Is there a gap in a qutrit chain with the moves 01 ↔ 10 and 11 ↔ 20?

Each site of an infinite chain has the states |0⟩, |1⟩, |2⟩, and H = Σhᵢ, where hᵢ acts on 2 consecutive sites as P₁ + P₂, with orthogonal projectors on
P₁: |01⟩ − 3|10⟩
P₂: 3|11⟩ − 2|20⟩
Bound Δ, the infimum of the positive spectrum over all finite defects and domain walls between zero-energy states.

All bounds are rounded outwards (lower ones down, upper ones up). The percentage width comes from the printed bounds.

The moves conserve the count N(1) + 2N(2). Up to period 3, the repeating patterns on which no term acts are 0, 2, 12 and 122.

Upper bounds. H maps a finite defect in such patterns only to other shapes and positions of it, and any positive level among these is at least Δ (z is the Bloch phase per step, tried at ±1). A search of hundreds of defects for low levels gave these examples:
- …000 1 000… only hops, in steps of 1. On it 10H = 10 − 3z − 3z⁻¹. At z = 1 this is 2/5.
- …222 01 222…, …222 10 222…, …222 111 222… and …222 120 222… form a closed class, which stays in place. On it 130H = [[53,−39,−60,0], [−39,117,0,0], [−60,0,180,−60], [0,0,−60,40]]. Here there is 1 zero mode, and the next level is (65 − √2155)/65 ≤ 0.2859.
- …222 001 222… belongs to a closed class of 21 shapes, which stays in place. Here there is 1 zero mode, and the next level is at most 0.1196.
- …2121 00 222… reaches 127 shapes. Keeping 3, 10, 40, 127 of them, always adding the narrowest neighbour (widths up to 3, 4, 6, 7), and minimizing ⟨H²⟩/⟨H⟩, which ignores zero modes, gives Δ ≤ 0.807, 0.252, 0.119, 0.112.

On 3 sites, h₁+h₂ splits the strings on which it acts into connected classes:
001 010 100: [[1,−3,0], [−3,10,−3], [0,−3,9]]/10, eigenvalues 0, 7/10, 13/10
011 020 101 110 200: [[103,−60,−39,0,0], [−60,40,0,0,0], [−39,0,130,−39,0], [0,0,−39,207,−60], [0,0,0,−60,40]]/130, characteristic polynomial x(16900x⁴ − 67600x³ + 88179x² − 41158x + 4408), eigenvalues 0, 0.150, 0.756, 1.24, 1.85
012 102 (and 2 more with this spectrum): [[1,−3], [−3,9]]/10, eigenvalues 0, 1
111 120 201 210: [[180,−60,−60,0], [−60,40,0,0], [−60,0,53,−39], [0,0,−39,117]]/130, characteristic polynomial x(x − 1)(845x² − 1690x + 414), eigenvalues 0, (65 − √2155)/65, 1, (65 + √2155)/65

Lower bounds. Let εₘ be the least nonzero level of m consecutive terms with open ends. Terms more than 1 apart commute, so their products are ≥ 0, and ‖h‖ ≤ 1. Squaring the block and adding its translates, as Knabe did, then gives Δ ≥ (mεₘ − 1)/(m − 1), which no length below makes positive. Gosset and Mozgunov's weights j(m + 1 − j) on the terms give (28/27)(ε₆ − 3/28) at m = 6. More flexibly, a semidefinite program makes Σᵢⱼhᵢhⱼ/(m − |i − j|) − γΣhᵢ/m + Y⊗1 − 1⊗Y ≥ 0 on the block, where Y acts on the excited states of m − 1 terms, within each class of strings that they connect. Over all translates Y cancels and only distant products are missing, so H² ≥ γH and Δ ≥ γ.
m | largest matrix | εₘ ≥ | in the class of | Gosset–Mozgunov | unknowns in Y | γ | seconds
2 | 5 | 0.1499 | 011 | none | 2 | fails (≈ −0.44) | 0.02
3 | 12 | 0.1203 | 0111 | none | 22 | 0.0190 | 0.08
4 | 30 | 0.1189 | 01111 | none | 177 | 0.0945 | 0.2
5 | 76 | 0.1116 | 011111 | none | 1316 | 0.0990 | 2
6 | 196 | 0.1099 | 0111111 | 0.00285 | – | not run | 0.2

What mattered at m = 5. Each version of that inequality is limited by a worst block state (uncertified), whose products at distance 0, 1, … add up to about the best γ, in units of its energy. With Y = 0 it has 25, 36, 19, 16, 4% of its energy on successive terms, whereas Y forces equal shares.
version | % of its energy in the leading parts of h | products by distance | γ
Y = 0 | P₁: 61, P₂: 39 | 1.000, −1.162, 0.081, 0.001, 0.0001 | none
no products beyond distance 1 | P₂: 54, P₁: 46 | 1.000, −1.134 | none
full | P₁: 60, P₂: 40 | 1.0000, −1.0181, 0.1145, 0.0023, 0.0003 | 0.0990

So 0.0990 ≤ Δ ≤ 0.112, a width of 12% of the upper bound.